Vibrational levels v = 0 to 3 of ²³Na³¹P⁻

The ⁴Σ⁻ state of ²³Na³¹P⁻, not rotating and with electron spin ignored, is modelled in cm⁻¹ on the whole line by

H = −2.159 d²/dx² + V, V = 4880y² + 420y³ + 390y⁴ + 270y⁵ + 160y⁶, y = 1 − e⁻ˣ < 1.

Here x = 1.3(r − 2.825) for a bond length r in Å, and the reduced mass 13.196 u gives the kinetic coefficient K = 2.159. V was fitted to B3LYP/def2-TZVPPD energies from 2.45 to 3.54 Å (rms error 0.1 cm⁻¹ about its unrounded minimum) and made to keep a single well outside that range; the rounded numbers define H.

Enclose the eigenvalues E₀ < … < E₃. Could a single Morse curve have these 4 levels? All claims are about this model, not about experiment.

Bounds, including derived ones and any figure marked "at least", are rounded outwards (lower ones down, upper ones up). Unless stated otherwise, widths and differences come from the printed numbers.

A lower bound on E₃ from a trial function needs one on E₄ first. The Morse curve M = 4800(y + 0.007)² − 7 lies under V, since V − M ≈ 6.765 − 67.2y + 80y² + 420y³ + 390y⁴ + 270y⁵ + 160y⁶ is never negative for y ≤ 1 (Sturm's theorem). Its levels, 205.0248(v + ½) − 2.159(v + ½)² − 7, are lower bounds by the min–max principle: E₀ ≥ 94.9, E₁ ≥ 295.6, E₂ ≥ 492.0, E₃ ≥ 684.1 and E₄ ≥ 871.8.

As trial functions take φ_v = exp(−(47.58 − v)x − 47.9e⁻ˣ) L_v^(95.16 − 2v)(95.8e⁻ˣ), with L a Laguerre polynomial. They are the eigenfunctions of a Morse curve close to 4953.6(y + 0.00376)², and their mean energies ε and variances σ² are rational. Kato's inequalities, ε − σ²/(β − ε) ≤ E_v ≤ ε + σ²/(ε − α) for E_(v−1) ≤ α < ε < β ≤ E_(v+1), pass each level's best bound so far to its neighbour. Going down, the first step is 698.5447 − 40.816/(871.8 − 698.5447) for E₃. Going up from E₀ ≤ 102.303, the first step is 304.2567 + 14.80/201.9537 for E₁.

v | ε | σ² | lower | upper
0 | 102.3029 | 7.927 | 102.263 | 102.303
1 | 304.2567 | 14.80 | 304.182 | 304.330
2 | 502.9940 | 16.71 | 502.908 | 503.079
3 | 698.5447 | 40.816 | 698.309 | 698.754

Lehmann's method uses all functions at once: if (H − λ)(H − 871.8) is negative on a j-dimensional space, at least j levels lie between λ and 871.8, and as at most 4 lie below that, E_(4−j) > λ. Take exp(−(44.58 + k)x − 47.9e⁻ˣ) for k = 0, …, N − 1, which span φ₀ to φ₃ at N = 4. With Ritz values from above, the widths, in parts per million of the fundamental (202.0 cm⁻¹), are as follows. The first row is the table above, and the others are taken before rounding. Only the first row's time includes optimizing the exponents.

functions | E₀ | E₁ | E₂ | E₃ | time
one each | 200 | 730 | 850 | 2200 | 500 ms
N = 4 | 1.7 | 53 | 190 | 1100 | 7 ms
N = 8 | <0.001 | <0.001 | 0.054 | 17 | 8 ms
N = 12 | <0.001 | <0.001 | <0.001 | 0.0070 | 10 ms

Combining the same 4 functions divides the width by 120 for E₀, and by 2.0 for E₃. For v = 1, ε is provably below E_v (by 0.0079), so the mean alone would have been a false upper bound. The best of these enclosures for ²³Na³¹P⁻, rounded outwards, are:

v | E_v | E_v − 2E_(v−1) + E_(v−2)
0 | [102.26949, 102.26950] | –
1 | [304.26461, 304.26462] | –
2 | [502.98259, 502.98260] | [−3.27716, −3.27712]
3 | [698.43635, 698.43636] | [−3.26424, −3.26420]

A Morse spectrum has equal second differences, so these levels are not one. Extrapolating it from the lowest three gives 3E₂ − 3E₁ + E₀ for v = 3. That lies in [698.42340, 698.42347], and is too low by at least 0.012 cm⁻¹.

Gaps and ratios use the printed bounds unless stated. Intermediate decimals and uncertified values are each rounded from full precision.